How low can the lattice energy of rigid-ion YSeF be, over all crystal structures?

Ions are modelled as classical hard spheres with central point charges: Y³⁺ of radius 0.9 Å, Se²⁻ of radius 2 Å and F⁻ of radius 1.35 Å. Two ions that don't overlap have the energy Z_i Z_j/r, with r in Å, so the unit is e²/(4πε₀ Å), about 14.4 eV. The radii only define a model, which needn't reproduce a real compound. Bound E₀, the infimum of the Ewald energy per formula unit over all periodic arrangements with the composition YSeF, at any density and with any cell.

Bounds are rounded outwards (lower ones down, upper ones up), and the separate crystals' energies up. Gaps come from the printed bounds, as does the final percentage saved, which is rounded up.

Onsager spreads each charge over its ion's surface. By Newton's theorem no pair energy changes, and the total with the self-energies Z²/(2R) is a nonnegative field energy. So E₀ ≥ −(9/0.9 + 4/2 + 1/1.35)/2 ≈ −(10 + 2 + 0.7407)/2 ≥ −6.38. Shells of like sign may overlap, since that only lowers their repulsion. So the cations' shells can grow by δ if the anions' shrink by δ. The best δ solves 9/(0.9 + δ)² = 4/(2 − δ)² + 1/(1.35 − δ)², and δ = 0.61 gives E₀ ≥ −(9/1.51 + 4/1.39 + 1/0.74)/2 ≈ −(5.9603 + 2.8777 + 1.3514)/2 ≥ −5.095.

The contact distances are Y–Y 1.8, Y–Se 2.9, Y–F 2.25, Se–Se 4, Se–F 3.35, F–F 2.7, and the radius ratios are 0.45 and 0.67. Each structure type (or its antitype) below has its free parameters tuned within a range and is shrunk until ions touch. Only the nearest shells are listed.
type | Se around Y | F around Y | touching, to 0.5% | volume (Å³) | E, at most
half-Heusler | 4 at 2.90, 12 at 5.56 | 4 at 2.90, 12 at 5.56 | Y–Se, Se–F | 75.2 | −4.038
PbFCl (c/a = 2.05) | 4 at 2.92, 1 at 3.57 | 4 at 2.80, 8 at 4.89 | Se–Se, Se–F | 65.9 | −4.028
The first is F-43m with a = 6.700, Se at (0, 0, 0), F at (1/2, 1/2, 1/2), Y at (1/4, 1/4, 1/4). Separate crystals, (1/3) Y₂Se₃ (corundum type, −8.5127 each) + (1/3) YF₃ (ReO₃ type, −3.9795 each), give −4.164, which is lower.
The half-Heusler type lies 1.057 above the better smearing bound. No shells overlap in it, so all of that is field energy.

More generally, replace each pair energy by a smooth h_ij(r) that is no larger beyond contact. If the matrix of Fourier transforms ĥ_ij(k) is positive semidefinite, the sum of h over all pairs and self-pairs is a sum of squares over k, so E₀ ≥ −[h_YY(0) + h_SeSe(0) + h_FF(0)]/2. A semidefinite program takes h_ij as a Gaussian-smoothed pair energy plus a polynomial in r² times a Gaussian, and interval arithmetic verifies it. Its dual is the relaxed optimum, a set of neighbour shells (uncertified, and counted only above 0.02 neighbours) that no crystal need have. Gaps are relative to the best lattice energy found.
method | Se touching Y | F touching Y | h_YY(0), h_SeSe(0), h_FF(0) | lower bound | gap | seconds (per Gaussian width)
ionic radii | – | – | 10.000, 2.000, 0.741 | −6.38 | 53% | –
shifted radii | – | – | 5.960, 2.878, 1.351 | −5.095 | 22% | –
degree 3 | 5.14 | 3.93 | 4.870, 2.863, 1.391 | −4.562 | 9.6% | 0.6
degree 7 | 4.36 | 3.17 | 4.542, 2.878, 1.361 | −4.391 | 5.5% | 0.9
degree 15 | 4.25 | 3.13 | 4.527, 2.865, 1.357 | −4.375 | 5.1% | 1.6
degree 23 | 4.25 | 3.13 | 4.528, 2.864, 1.356 | −4.374 | 5.0% | 4.3
So −4.374 ≤ E₀ ≤ −4.164.

nearest shells | relaxed optimum | half-Heusler type
Y around Y | 11.7 at 4.32, 3.16 at 5.48 | 12 at 4.74, 6 at 6.70
Se around Y | 4.25 at 2.90, 7.11 at 4.89 | 4 at 2.90, 12 at 5.56
F around Y | 3.13 at 2.25, 7.57 at 4.20 | 4 at 2.90, 12 at 5.56
Se around Se | 4.24 at 4.00, 15 at 5.72 | 12 at 4.74, 6 at 6.70
F around Se | 8.53 at 3.35, 1.74 at 5.02 | 6 at 3.35, 8 at 5.80
F around F | 2.94 at 2.70, 9.46 at 4.32 | 12 at 4.74, 6 at 6.70
Without the hard cores between like charges, the bound falls to −4.590, and the optimum has Se–Se pairs at 3.76, Se–F pairs at 2.78 and F–F pairs at 1.86.

So forming YSeF from the separate crystals above can save at most 5.1% of their lattice energy.